Ranking four arrangements of BeH₃⁵⁺ at R = 2.5 bohr

Two electrons move in the continuum around fixed charges Z = 4, 1, 1 and 1. In atomic units Ĥ is the sum of h = −∇²/2 − ΣZ/r for each electron and the Coulomb energies among the electrons and among the centres. With R = 2.5, the shapes are:
(a) H(1), Be, H(2) and H(3) lie on a line in that order, with spacing R (C∞v)
(b) Be, H(1), H(2) and H(3) lie on a line in that order, with spacing R (C∞v)
(c) H(1), H(2) and H(3) form an equilateral triangle, at a distance R from Be at its centre (D3h)
(d) Be, H(1), H(2) and H(3) form a regular tetrahedron of edge R (C3v)
How are their lowest singlets and triplets ordered?

Bounds are rounded outwards (lower ones down, upper ones up). Widths come from the printed bounds.

Each shape's own Coulomb energy, and certified bounds on its lowest one-electron levels, are:

shape | centres' energy | lower bounds on the levels of h
(a) | 1/2.5 + 2·4/2.5 + 1/5 + 4/5 + 1/7.5 ≈ 4.733 | 1σ −9.003, 2σ −3.146, 3σ −3.026
(b) | 2·1/2.5 + 4/2.5 + 1/5 + 4/5 + 4/7.5 ≈ 3.933 | 1σ −8.739, 2σ −3.009, 1π −2.718
(c) | 3·4/2.5 + 3·1/4.33 ≈ 5.493 | 1a₁′ −9.205, 1e′ −3.251, 2a₁′ −3.225
(d) | 3·1/2.5 + 3·4/2.5 = 6 | 1a₁ −9.203, 2a₁ −3.625, 1e −3.225

The electrons' repulsion is positive, so filling those levels gives a lower bound, called bare. Bazley's bound restores part of the repulsion, by the Cauchy–Schwarz inequality 1/r₁₂ ≥ (Q r₁₂ Q)⁻¹ on a set Q of orbital pairs. Correlated Gaussians give the upper bound. If that lies below Bazley's bound ρ on the next level of the same symmetry (or a later one, if several are treated together), their residual, weighted by the inverse kinetic energy, gives a third lower bound (Temple and Lehmann). The lowest singlet has no node and so is totally symmetric, while for other spins the lower bounds are taken over every symmetry and Gaussians are tried in the likeliest. The leading configurations' weights are uncertified. Energies below include the centres' own, unrounded. Each enclosure's width is divided by the difference between the table's highest and lowest upper bounds, and braces group overlapping enclosures.

singlet | lowest found | bare | Bazley | best enclosure | width
(a) | ¹Σ⁺ (1σ)² 98% | −13.273 | −11.084 | [−10.92242941, −10.92242387] | 0.00049%
(b) | ¹Σ⁺ (1σ)² 98% | −13.545 | −11.349 | [−11.19021224, −11.19020750] | 0.00042%
(c) | ¹A₁′ (1a₁′)² 98% | −12.918 | −10.787 | [−10.56284377, −10.56284023] | 0.00031%
(d) | ¹A₁ (1a₁)² 98% | −12.406 | −10.283 | [−10.05974074, −10.05973204] | 0.00077%

So (b) < (a) < (c) < (d), with (b) the lowest of these by at least 0.26777809. Of 6 comparisons with the upper bounds, the bare bounds settle 0, Bazley's 6 and the best 6. Without the centres' energy the order is (d) < (c) < (a) < (b).

triplet | lowest found | bare | Bazley | best enclosure | width
(a) | ³Σ⁺ 1σ 2σ 78% | −7.416 | −6.716 | [−6.71020, −6.70852] | 0.17%
(b) | ³Σ⁺ 1σ 2σ 87% | −7.815 | −7.181 | [−7.172134, −7.171661] | 0.047%
(c) | ³A₁′ 1a₁′ 2a₁′ 96% | −6.964 | −6.255 | [−6.241525, −6.241392] | 0.013%
(d) | ³A₁ 1a₁ 2a₁ 94% | −6.828 | −6.168 | [−6.159806, −6.159182] | 0.062%

So (b) < (a) < (c) < (d), with (b) the lowest of these by at least 0.461461. Of 6 comparisons with the upper bounds, the bare bounds settle 2, Bazley's 6 and the best 6. Without the centres' energy the order is (d) < (c) < (a) < (b).